Proving the ground-state spin of a seven-site cluster with 12 bonds as a site energy varies

The seven sites have one orbital each, and the 12 bonds are 1–2–3–4–5–6, 1–3, 1–4, 2–4, 2–5, 2–6, 3–7 and 4–6. The Hamiltonian is H = −t Σ hᵢⱼ + U Σ nᵢ↑nᵢ↓, where hᵢⱼ = Σσ (c†ᵢσ cⱼσ + h.c.) hops along a bond. Here t = −1 and U = 12, so energies are in units of |t|.

Let H(λ) be this Hamiltonian with the energy of sites 2 and 4 raised by λ. E(S) is the finite model's lowest energy with five electrons and total spin S. Which spin is lowest at each point of 0.5 ≤ λ ≤ 2?

Lower bounds are rounded down, intervals where the spin is proved are rounded inwards, and those that contain a crossing outwards. Percentages come from the printed intervals.

Values on a grid prove nothing in between, but each E is a minimum of functions linear in λ, and so is concave. It therefore lies above the chord through any two lower bounds, between their points, and below the straight line ⟨H(λ)⟩ of any one trial state, whose slope is that state's occupation of the shifted sites. The lower bounds below come from verified Cholesky factorizations (the numbers of multiplets are 490 for S = 1/2 and 224 for S = 3/2; 0.3 s in all), and the lines from the lowest state at each point, rounded upwards.

λ | E(1/2) ≥ | line above E(1/2) | E(3/2) ≥ | line above E(3/2) | other spins ≥
0.5 | −4.3097 | −4.8775 + 1.1359λ | −4.5513 | −5.285 + 1.4677λ | −4.3648
1.08 | −3.7117 | −4.7147 + 0.9289λ | −3.7154 | −5.2434 + 1.4149λ | −3.5330
1.2 | −3.6026 | −4.6689 + 0.8887λ | −3.5463 | −5.2313 + 1.4043λ | −3.3645
2 | −2.9892 | −4.3005 + 0.6557λ | −2.7102 | −3.9578 + 0.6239λ | −2.2720

The lines above E(1/2) from λ = 1.2 and 2 meet at λ ≈ 1.5811, at a height of −3.2638. The nearest rival chord, under E(3/2), is at −3.1480 there and clears both ends too, so S = 1/2 on that whole interval. Between λ = 1.08 and 1.2, the chord under E(1/2) minus the line −5.2434 + 1.4149λ above E(3/2) goes from 0.003608 to −0.05708, which gives S = 3/2 from 1.08 up to 1.0871. Between λ = 1.2 and 1.08, the chord under E(3/2) minus the line −4.6689 + 0.8887λ above E(1/2) goes from 0.05616 to −0.006296, which gives S = 1/2 from 1.2 down to 1.093. The points were chosen one at a time, each near the middle of a long stretch that was still open. Using every interval's chords and the lines from its two ends, they decide this much:

point added | proved | share of the range left open
0.5 and 2 | S = 3/2 on (0.5, 0.91); S = 1/2 on (1.52, 2) | 41%
1.2 | S = 3/2 on (0.5, 1.056); S = 1/2 on (1.098, 2) | 2.8%
1.08 | S = 3/2 on (0.5, 1.0871); S = 1/2 on (1.0882, 2) | 0.073%

The quartet and the doublet cross somewhere in 1.0871 ≤ λ ≤ 1.0882. At λ = 1.08 their lines' slopes are 1.4149 and 0.9289, so raising λ favours the doublet.